Carrying a lower bound's operators from one geometry to the next: one Si–H σ bond and one Si–Si σ bond of trisilane with its Si2–H7 and Si2–H8 bonds stretched to 3.10 Å

Trisilane (H₈Si₃, SMILES [SiH3][SiH2][SiH3], with its heavy atoms numbered from the left), with its Si2–H7 and Si2–H8 bonds stretched from 1.47 to 3.10 Å. Bond lengths in Å: Si2–Si3 2.31. We keep 4 electrons in 4 localized RHF/6-31G orbitals, and freeze the other 46. Filled in the mean field: 1 = σ(Si2–H8), 2 = σ(Si2–Si3). Empty: 3 = σ*(Si2–Si3), 4 = σ*(Si2–H8).

Let a_p and b_p remove an up and a down electron from orbital p, and E_pq = a_p†a_q + b_p†b_q. Then H = Σ h_pq E_pq + ½ Σ (pq|rs) (E_pq E_rs − δ_qr E_ps) is defined by these rounded integrals, with h_pq = h_qp and (pq|rs) = (qp|rs) = (rs|pq). Any others are set to zero. That can drop small repulsion integrals, apart from their mean field, which we add to h. With that and the rounding, this H is only a model of the active space. Energies are in millihartree.
h11 = −1079, h22 = −1477, h33 = −852, h44 = −1021, h12 = −19, h13 = −19, h14 = −67, h23 = −85, h24 = −23, h34 = −42
(11|11) = 351, (11|22) = 213, (11|33) = 195, (11|44) = 339, (22|22) = 464, (22|33) = 373, (22|44) = 258, (33|33) = 341, (33|44) = 229, (44|44) = 357
(12|12) = 14, (13|13) = 11, (14|14) = 132, (23|23) = 75, (24|24) = 21, (34|34) = 14
(11|12) = 17, (11|13) = −17, (11|14) = −67, (11|23) = 31, (11|24) = 16, (11|34) = 17, (22|12) = −13, (22|13) = 25, (22|14) = 75, (22|23) = 24, (22|24) = −7, (22|34) = −6, (33|12) = −10, (33|13) = 21, (33|14) = 59, (33|23) = −2, (33|24) = −3, (33|34) = −7, (44|12) = 14, (44|13) = −13, (44|14) = −33, (44|23) = 47, (44|24) = 11, (44|34) = 9
(12|14) = 2, (12|23) = 13, (12|24) = 15, (12|34) = 9, (13|14) = 16, (13|23) = −7, (13|24) = 6, (13|34) = 5, (14|23) = 22, (14|24) = 2, (14|34) = −15, (23|24) = 3, (24|34) = 14

E₀ is the lowest energy of this finite-basis H for 4 electrons with total spin 0. ⟨H⟩ is linear in the moments γ_pq = ⟨E_pq⟩ and Γ(pq|rs) = ⟨E_pq E_rs⟩ − δ_qr γ_ps, the spin-free one- and two-electron reduced density matrices (RDMs). As H is real, we can take the state to be real, with γ_pq = γ_qp and Γ(pq|rs) = Γ(rs|pq) = Γ(qp|sr). Minimizing ⟨H⟩ over all values of the moments that meet a chosen set of necessary conditions is a semidefinite program, and gives a lower bound (the variational 2-RDM method, or bootstrap).

Our operators are the excitations E_pq, the triplet excitations M_pq = √6 b_p†a_q, the singlet pairs S_pq = b_q a_p + b_p a_q, the triplet pairs T_pq = √6 a_q a_p, the hole pairs S† and T†, and c_p = √2 a_p and c†. The square roots only clear fractions. Averaging a state over all directions of its spin leaves γ and Γ unchanged, so we always do so, for trial states too. Then γ and Γ determine the averages of our operators' products. Normal ordering gives
⟨E_pq†E_rs⟩ = δ_pr γ_qs + Γ(qp|rs)
⟨S_pq†S_rs⟩ = Γ(pr|qs) + Γ(ps|qr)

The N-representability conditions that we impose are:
- Sum rules, two for the number of electrons and one for the total spin: Σ γ_pp = 4, Σ_r Γ(pq|rr) = 3γ_pq and Σ_r Γ(pr|rq) = 0.
- Box bounds: 0 ≤ γ_pp ≤ 2, 0 ≤ Γ(pp|qq) ≤ 4, and any other γ is within ±1 and Γ within ±2.
- ⟨A†A⟩ ≥ 0 for each single operator A above.
- The square O†O has ⟨O†O⟩ ≥ 0 for every real combination O of the operators in a chosen basis, so that their moment matrix ⟨A†B⟩ is positive semidefinite. It has a block for each type of operator, and the constant 1 counts as type E. Complete blocks give the P (S, T), Q (S†, T†) and G (E, M) conditions.

This H is small enough to diagonalize, so we do that first. To make a trial state, we take the main kets of the exact lowest state, and optimize and round their amplitudes. This trial state, which we don't normalize, gives an upper bound. In its kets, pq creates the singlet pair a_p†b_q† + a_q†b_p†, and pp creates a_p†b_p†.
ψ = 100|11 22⟩ − 41|22 44⟩ − 7|11 33⟩ − 6|22 34⟩ + 4|14 22⟩ + 3|33 44⟩ + 2|12 34⟩ − |11 44⟩ − |12 33⟩ − |22 33⟩ + |23 44⟩
Its energy is U ≈ −3535.449, and its correlation energy, counted from its first ket, is 62. The orbitals hold 1.70, 1.99, 0.02 and 0.30 electrons, each rounded separately. By the gap we mean U minus the lower bound, and by a gain or loss a rise or fall of the lower bound. We also solve with complete blocks beforehand, and use that bound and E₀ to judge our progress and decide when to stop.

We start with the operators that act only within orbitals {1, 4}:
Block E: 1, E11, E14, E41, E44
Block M: M11, M14, M41, M44
Block S: S11, S14, S44
Block S†: S11†, S14†, S44†
Block T: T14
Block T†: T14†
Block c: c1, c4
Block c†: c1†, c4†
The bound is then −5922.

At each step we look for single operators or small groups that would rule out the current minimizer, and shortlist them, mainly by cheap estimates that use ψ. We try each candidate by solving again, and keep the one that raises the bound most per operator. Those that we show or work through are picked afterwards: the winner, and a sample that favours large gains and violations. Choices are made before rounding, and ties or very near ties are broken arbitrarily. Gains, losses and computed bounds follow from the rounded gaps, so a very small gain or loss shows as zero. Moments, matrix entries, weights and other diagnostics are each rounded from unrounded values, so they can disagree in the last digits, or show as zero when small. Numbers are computed in floating point unless they are called proved. Proved bounds are rounded outwards, and the windows between them come from the printed numbers, as do percentages. By the minimizer we mean the optimal moments, taken near their analytic centre if they aren't unique.

In tables, O combines the new operators, and perhaps some already in the basis, so that its square has a negative average at the minimizer.

Steps 1 to 20, showing only what we keep:
step | gap | add | O | ⟨O†O⟩ | in ψ | gain
1 | 2387 | M13 | M13 − M14 | −17 | 0.6 | 452
2 | 1935 | M23 | M11 − M23 | −12 | 0.1 | 325
3 | 1610 | M43 | M43 − M44 | −18 | 0.1 | 266
4 | 1344 | M12 | M12 − 0.7 M23 − 0.7 M44 | −16 | 0.9 | 249
5 | 1095 | M24 | M23 − M24 | −17 | <0.1 | 328
6 | 767 | M22 | M22 − M23 | −12 | <0.1 | 245
7 | 522 | M32 | M13 − M24 + M32 | −18 | 5.9 | 173
8 | 349 | M31 | M31 − 0.9 M13 − 0.9 M43 | −17 | 5.0 | 139
9 | 209.7 | M21 | M21 − 0.9 M12 | −10 | 0.8 | 99.3
10 | 110.4 | M42 | M24 − 0.7 M42 | −5.7 | 2.4 | 49.2
11 | 61.2 | M34 | M43 − 0.9 M34 | −10 | 0.8 | 33.8
12 | 27.35 | E23 | E23 + 0.7 E14 + 0.6 E41 | −0.75 | 0.17 | 10.76
13 | 16.59 | E32 | E23 + 0.7 E14 + 0.4 E41 + 0.2 E32 | −0.072 | 0.051 | 3.36
14 | 13.23 | S22† | S22† + 0.9 S11† + 0.5 S44† | −0.39 | 0.093 | 3.02
15 | 10.21 | E34 | E11 + E44 + 0.3 E34 − 2 | −0.017 | 0.0083 | 2.68
16 | 7.53 | S33 | S44 + 0.9 S33 + 0.5 S11 | −0.25 | 0.043 | 1.89
17 | 5.64 | E31 | E14 − 0.5 E23 + 0.37 E41 + 0.1 E31 − 0.05 E11 | −0.0048 | 0.0062 | 0.93
18 | 4.71 | E21 | E21 + 0.2 E34 | −0.010 | 0.011 | 0.90
19 | 3.81 | S33† | S22† + 0.6 S11† + 0.3 S44† + 0.1 S33† | −0.036 | 0.018 | 0.53
20 | 3.28 | S34† | S11† + 0.8 S22† + 0.45 S44† + 0.2 S34† + 0.1 S33† | −0.032 | 0.020 | 0.38

With 20 operators added, the gap is 2.901. We stop here, and accept this gap against the 1.284 that complete blocks would leave. We try removing each operator in turn, and drop T14, T14†, c1, c4, c1† and c4†, which add little. The gap is then 2.901.

The dual solution is a certificate: it writes ⟨H⟩ as the bound plus nonnegative terms, such as weighted squares. A term's slack is its value in ψ, so the slacks add up to the gap and show where the bound, or ψ, falls short. In a tight certificate, an operator's square can therefore have a large weight only if the operator nearly annihilates ψ. A certificate's split into squares isn't unique, so squares that we quote in different places can come from different splits.

The sum-of-squares certificate for the conditions that we chose, rounded to rational numbers and verified in exact arithmetic, proves E₀ ≥ −3538.351. These are some of its main squares:
weight | operator | slack
194 | E11 + 0.96 E44 − 0.46 E14 − 1.97 + … | 0.13
31 | S11† + 0.4 S44† − 0.34 S14† + 0.21 S22† + … | 0.07
19 | E21 + 0.97 E14 + 0.38 E41 + 0.2 E34 + … | 0.26
11 | S14 + 0.85 S44 + 0.46 S33 + 0.31 S11 | 0.07
The sum E11 + E44 counts the electrons in σ(Si2–H8) and σ*(Si2–H8) together, and that number fluctuates much less than its parts: its variance is 0.0069 in ψ, against 0.51 for E11 alone.
To see why S11† and S44† go together, note that S11†|22 44⟩ = S44†|11 22⟩. These kets have amplitudes −41 and 100 in ψ, so they cancel in S11† + 0.41 S44†. Its square averages to 0.025 in ψ, against 0.60 for S11† alone.
Note that E14|22 44⟩ = E41|11 22⟩. These kets have amplitudes −41 and 100 in ψ, so they cancel in E14 + 0.41 E41. Its square averages to 0.014 in ψ, against 0.30 for E14 alone.

With the trial state, we have proved −3538.351 ≤ E₀ ≤ −3535.449, a window of 2.902, or 4.7% of ψ's correlation energy. Our earlier diagonalization gave E₀ ≈ −3535.802, so the lower bound is off by 2.549 and the upper by 0.353.

The next geometry: one Si–H σ bond and one Si–Si σ bond of trisilane with its Si2–H7 and Si2–H8 bonds stretched to 2.10 Å. We number each geometry's orbitals to match the last as well as we can, by their names, integrals and mean-field density, and carry each operator over by those numbers. H now has these integrals:
h11 = −1335, h22 = −1514, h33 = −901, h44 = −1066, h12 = −69, h13 = −25, h14 = −35, h23 = −95, h24 = −43, h34 = −51
(11|11) = 442, (11|22) = 242, (11|33) = 228, (11|44) = 417, (22|22) = 469, (22|33) = 380, (22|44) = 273, (33|33) = 345, (33|44) = 252, (44|44) = 427
(12|12) = 11, (13|13) = 11, (14|14) = 127, (23|23) = 77, (24|24) = 19, (34|34) = 14
(11|12) = 19, (11|13) = −9, (11|14) = −70, (11|23) = 44, (11|24) = 26, (11|34) = 16, (22|13) = 23, (22|14) = 59, (22|23) = 13, (22|24) = −4, (22|34) = 4, (33|13) = 16, (33|14) = 50, (33|24) = −2, (44|12) = 15, (44|13) = −8, (44|14) = −52, (44|23) = 55, (44|24) = 18, (44|34) = 10
(12|13) = 5, (12|14) = 5, (12|23) = 11, (12|24) = 13, (12|34) = 9, (13|14) = 10, (13|23) = −5, (13|24) = 7, (13|34) = 9, (14|23) = 19, (14|24) = −2, (14|34) = −8, (23|24) = 5, (24|34) = 14

As before, we first diagonalize H, solve with complete blocks, and make a trial state:
ψ = 500|11 22⟩ − 98|22 44⟩ − 37|11 33⟩ − 10|22 34⟩ + 7|33 44⟩ − 6|11 44⟩ + 6|12 34⟩ − 5|12 44⟩ − 5|22 33⟩ − 4|12 33⟩ + 4|14 22⟩ − 3|11 34⟩ − 3|14 23⟩
Its energy is U ≈ −3873.397, and its correlation energy, counted from its first ket, is 32. The orbitals hold 1.92, 1.99, 0.01 and 0.08 electrons.

With the same 35 operators, the bound is −3876.156 and the gap is 2.759. This is what removing some of them would lose, for the last H and for this one:
operator | loss before | loss now
E23 | 5.42 | 1.95
E44 | 5.84 | 1.98
M13 | 28.7 | 25.81
M23 | 21.12 | 6.89
M24 | 46.0 | 38.2
S11 | 0.52 | 0.180
S33 | 1.03 | 0.27
S44 | 0.70 | 0.208
S34† | 0.38 | 0.50

Step 1. The gap is 2.759. We try 22 candidates.
Slack in each block or other part of the certificate, leaving out any that rounds to zero: single operators 0.01, E 1.05, M 1.19, S 0.10, S† 0.41.
Terms with most slack, taking at most one from each block: the square of E21 − 0.75 E23 + 0.62 E14 + 0.56 + … with weight 39 has 0.6; the square of M23 − 0.43 M22 + 0.31 M14 + 0.28 M43 + … with weight 40 has 0.41.
The off-diagonal moments that lower the minimizer's energy most, relative to ψ, are Γ(23|23) = −0.168 (−0.147 in ψ; coefficient 77 in ⟨H⟩, counting every term with this moment), Γ(14|23) = −0.077 (−0.047 in ψ; coefficient 38 in ⟨H⟩), Γ(24|24) = −0.08 (−0.02 in ψ; coefficient 19 in ⟨H⟩) and Γ(11|24) = −0.017 (0.000 in ψ; coefficient 52 in ⟨H⟩).
As a check, we then solve for each operator not yet in block E, with these gains: E12 → 0.439; E13 → 0.155; E22 → 0.041; E24 → 0.213; E33 → 0.041; E42 → 0.146; E43 → 0.159.
And for each not yet in block S: S12 → 0.038; S13 → 0.002; S22 → 0.204; S23 → 0.012; S24 → 0.025; S34 → 0.011.
And for each not yet in block S†: S12† → 0.134; S13† → 0.094; S23† → 0.081; S24† → 0.019.
The best of these is also the best of our candidates. We keep E12, which moves an electron from σ(Si2–Si3) to σ(Si2–H8). Since E12 puts an electron into the nearly full σ(Si2–H8), it nearly annihilates ψ, and its square averages to only 0.078 there. The new certificate has E12 in the square of E11 + 0.95 E44 − 0.29 E23 − 0.23 E12 − 2 + …, with weight 108, and its cross terms with E12 supply 14 of the coefficient 22 of Γ(12|32) in ⟨H⟩.

If a square averages to −v at the minimizer, forcing it up to zero should raise the bound by about kv²/2, where k is its stiffness. A new operator often gains more than that, since it allows other squares too. One extra solve gives the stiffness of every square: 1/k = gᵀ(∇²Φ)⁻¹g, where g is the gradient of that average with respect to the independent moments, and Φ = −μ Σ log det is the interior-point solver's barrier, summed over the blocks and scalar inequalities, at the central path's point with μ = gap/200.

Step 2. The gap is 2.320. We try 22 candidates, and show 8.
(a) The minimizer has Γ(13|43) = −0.0032 (−0.0002 in ψ; coefficient 18 in ⟨H⟩), Γ(23|23) = −0.169 (−0.147 in ψ; coefficient 77 in ⟨H⟩), Γ(11|44) = 0.003, Γ(12|42) = 0.001, Γ(14|41) = −0.001, Γ(22|22) = 1.98 and Γ(33|33) = 0.0148. For O = S33 + 0.9 S14 + 0.1 S22,
⟨O†O⟩ = 2Γ(33|33) + 0.81[Γ(11|44) + Γ(14|41)] + 0.02Γ(22|22) + 3.6Γ(13|43) + 0.4Γ(23|23) + 0.36Γ(12|42) = 0.0296 + 0.0016 + 0.0396 − 0.0115 − 0.0676 + 0.0004 = −0.0079, against 0.0047 in ψ.
Adding S22 would give the enlarged matrix the lowest eigenvalue −0.020, whose eigenvector's square has stiffness 2100, which suggests a gain of 0.42. It gains 0.215.
(b) The minimizer has Γ(12|43) = −0.012 (0.000 in ψ; coefficient 18 in ⟨H⟩) and Γ(12|34) = −0.026 (−0.015 in ψ; coefficient 18 in ⟨H⟩). For A = E21, B = E43, C = E34 and D = E44,
⟨A†A⟩ = γ11 + Γ(12|21) = 0.0128
⟨A†B⟩ = Γ(12|43) = −0.0123, ⟨B†B⟩ = γ33 + Γ(34|43) = 0.013
⟨A†C⟩ = Γ(12|34) = −0.026, ⟨B†C⟩ = Γ(34|34) = 0.003, ⟨C†C⟩ = γ44 + Γ(34|43) = 0.075
⟨A†D⟩ = Γ(12|44) = 0.009, ⟨B†D⟩ = γ34 + Γ(34|44) = 0.019, ⟨C†D⟩ = Γ(34|44) = 0.010, ⟨D†D⟩ = γ44 + Γ(44|44) = 0.16
So O = A + 0.8B + 0.3C − 0.2D has ⟨O†O⟩ = −0.010, against 0.021 in ψ.
Adding E43 would give eigenvalue −0.0091 and stiffness 2300, so we expect 0.10. It gains 0.420.
Gains from other candidates: E13 → 0.211; E42 → 0.084; S23† → 0.101; T14 and T23 → 0.070; T14, T23 and T24 → 0.098; T12†, T14† and T23† → 0.128.
We keep E43, which moves an electron from σ*(Si2–Si3) to σ*(Si2–H8). Since E43 takes an electron from the nearly empty σ*(Si2–Si3), it nearly annihilates ψ, and its square averages to only 0.014 there. The new certificate has E43 in the square of E44 + 0.98 E11 − 0.49 E43 − 0.22 E12 − 1.96 + …, with weight 61, and its cross terms with E43 supply 13 of the coefficient 18 of Γ(12|34) in ⟨H⟩.

Step 3. The gap is 1.900. We try 22 candidates, and show 9.
Slack by part: E 0.79, M 0.81, S 0.12, S† 0.18.
Terms with most slack: the square of E21 + 0.97 E11 + 0.88 E44 − 1.94 + … with weight 39 has 0.41; the square of M22 + 0.48 M24 + 0.43 M23 − 0.29 M13 + … with weight 31 has 0.24; the square of S22† + 0.33 S11† + 0.1 S44† + 0.09 S33† + … with weight 51 has 0.16.
Off the diagonal, the energy is lowered most by Γ(23|23) = −0.166 (−0.147 in ψ; coefficient 77 in ⟨H⟩), Γ(11|23) = −0.012 (0.000 in ψ; coefficient 88 in ⟨H⟩) and Γ(24|24) = −0.07 (−0.02 in ψ; coefficient 19 in ⟨H⟩).
add | lowest eigenvector of the enlarged matrix | eigenvalue −v | eigenvector's square in ψ | k | kv²/2 | gain
E13 | 0.6 E13 + 0.5 E21 − 0.4 E23 + 0.3 E14 + … | −0.0055 | 0.0041 | 20000 | 0.30 | 0.222
S22 | 0.7 S44 + 0.7 S33 + 0.1 S11 + 0.08 S22 + … | −0.020 | 0.0034 | 2400 | 0.48 | 0.253
S12† | 0.7 S12† + 0.6 S14† − 0.2 S11† − 0.2 S22† + … | −0.0023 | 0.0015 | 19000 | 0.050 | 0.067
S23† | 0.7 S11† + 0.7 S23† + 0.1 S44† + 0.1 S14† + … | −0.0091 | 0.00081 | 3300 | 0.14 | 0.107
T14, T23 | 0.7 T23 + 0.7 T14 | −0.010 | 0.0032 | 1500 | 0.075 | 0.106
T14, T23, T24 | 0.7 T23 + 0.7 T14 − 0.09 T24 | −0.012 | 0.0009 | 1500 | 0.11 | 0.144
T23, T24 | T23 − 0.09 T24 | −0.00067 | 0.0019 | 12000 | 0.003 | 0.002
T12†, T14† | 0.9 T14† + 0.3 T12† | −0.0010 | 0.0038 | 8900 | 0.004 | 0.004
T14†, T23† | 0.7 T14† + 0.7 T23† | −0.010 | 0.0032 | 1500 | 0.075 | 0.106
We keep S22, which takes a singlet pair from σ(Si2–Si3). Note that S33|11 33⟩ = S22|11 22⟩. These kets have amplitudes −37 and 500 in ψ, so they cancel in S33 + 0.074 S22. Its square averages to 0.00089 in ψ, against 0.023 for S33 alone. The new certificate has S22 in the square of S44 + 0.66 S14 + 0.53 S33 + 0.07 S22 + …, with weight 16, and its cross terms with S22 supply 4.6 of the coefficient 19 of Γ(24|24) in ⟨H⟩.

With 3 operators added, the gap is 1.647. We stop here, and accept this gap against the 0.714 that complete blocks would leave. We try removing each operator in turn, but drop none.

The sum-of-squares certificate for the conditions that we chose, rounded to rational numbers and verified in exact arithmetic, proves E₀ ≥ −3875.044. These are some of its main squares:
weight | operator | slack
234 | E11 + 0.99 E44 − 0.28 E14 − 2 + … | 0.21
109 | E14 + 0.2 E41 − 0.13 E43 + 0.09 E21 + … | 0.08
32 | M14 + 0.79 M44 + 0.56 M11 − 0.2 M41 + … | 0.12
21 | S11† − 0.51 S14† + 0.19 S44† + 0.04 S34† + … | 0.01
The sum E11 + E44 counts the electrons in σ(Si2–H8) and σ*(Si2–H8) together, and that number fluctuates much less than its parts: its variance is 0.0021 in ψ, against 0.15 for E11 alone.

With the trial state, we have proved −3875.044 ≤ E₀ ≤ −3873.397, a window of 1.647, or 5.1% of ψ's correlation energy. Our earlier diagonalization gave E₀ ≈ −3873.478, so the lower bound is off by 1.566 and the upper by 0.081.

The next geometry: one Si–H σ bond and one Si–Si σ bond of trisilane with its Si2–H7 and Si2–H8 bonds stretched to 1.75 Å. H now has these integrals:
h11 = −1485, h22 = −1523, h33 = −924, h44 = −1049, h12 = −86, h13 = −31, h14 = −15, h23 = −102, h24 = −52, h34 = −52
(11|11) = 498, (11|22) = 256, (11|33) = 246, (11|44) = 459, (22|22) = 469, (22|33) = 379, (22|44) = 281, (33|33) = 345, (33|44) = 264, (44|44) = 459
(12|12) = 10, (13|13) = 12, (14|14) = 126, (23|23) = 78, (24|24) = 18, (34|34) = 15
(11|12) = 18, (11|13) = −6, (11|14) = −76, (11|23) = 51, (11|24) = 29, (11|34) = 16, (22|12) = 5, (22|13) = 23, (22|14) = 52, (22|23) = 6, (22|34) = 9, (33|12) = 3, (33|13) = 15, (33|14) = 44, (33|34) = 4, (44|12) = 12, (44|13) = −5, (44|14) = −64, (44|23) = 58, (44|24) = 20, (44|34) = 10
(12|13) = 7, (12|14) = 6, (12|23) = 10, (12|24) = 12, (12|34) = 9, (13|14) = 9, (13|23) = −3, (13|24) = 8, (13|34) = 10, (14|23) = 17, (14|24) = −4, (14|34) = −7, (23|24) = 5, (23|34) = −2, (24|34) = 14

As before, we first diagonalize H, solve with complete blocks, and make a trial state:
ψ = 500|11 22⟩ − 68|22 44⟩ − 38|11 33⟩ + 6|12 34⟩ − 6|22 34⟩ − 5|11 44⟩ − 5|12 44⟩ + 5|33 44⟩ − 4|12 33⟩ − 4|22 33⟩ − 2|11 34⟩
Its energy is U ≈ −4069.429, and its correlation energy, counted from its first ket, is 24. The orbitals hold 1.96, 1.99, 0.01 and 0.04 electrons.

With the same 38 operators, the bound is −4070.931 and the gap is 1.502. This is what removing some of them would lose, for the last H and for this one:
operator | loss before | loss now
E12 | 0.773 | 0.728
E43 | 0.458 | 0.381
M11 | 9.54 | 7.37
M12 | 0.072 | 0.115
M13 | 3.38 | 3.27
M14 | 0.514 | 0.869
M34 | 0.135 | 0.114
M42 | 0.106 | 0.160
S22 | 0.253 | 0.248
S33 | 0.515 | 0.382

We add nothing here, and accept this gap against the 0.615 that complete blocks would leave. We try removing each operator in turn, and drop S34†, which adds little. The gap is then 1.530.

The sum-of-squares certificate for the conditions that we chose, rounded to rational numbers and verified in exact arithmetic, proves E₀ ≥ −4070.959. These are some of its main squares:
weight | operator | slack
272 | E11 + 0.99 E44 + 0.26 E21 − 2 + … | 0.18
168 | E14 + 0.15 E23 + 0.14 E41 − 0.12 E43 + … | 0.12
76 | M14 + 0.41 M44 + 0.39 M11 − 0.14 M41 + … | 0.14
61 | M23 − 0.59 M44 − 0.52 M11 + 0.22 M24 + … | 0.16

With the trial state, we have proved −4070.959 ≤ E₀ ≤ −4069.428, a window of 1.531, or 6.4% of ψ's correlation energy. Our earlier diagonalization gave E₀ ≈ −4069.499, so the lower bound is off by 1.460 and the upper by 0.071.

Here is a summary, with the gap that each H has if we give it the final basis, or complete blocks:
Si2–H7 in Å | gap at first | added | dropped | kept | gap then | with the final basis | with complete blocks
3.1 | 2387 | 20 | 6 | 35 | 2.901 | 2.530 | 1.284
2.1 | 2.759 | 3 | 0 | 38 | 1.647 | 1.691 | 0.714
1.75 | 1.502 | 0 | 1 | 37 | 1.530 | 1.530 | 0.615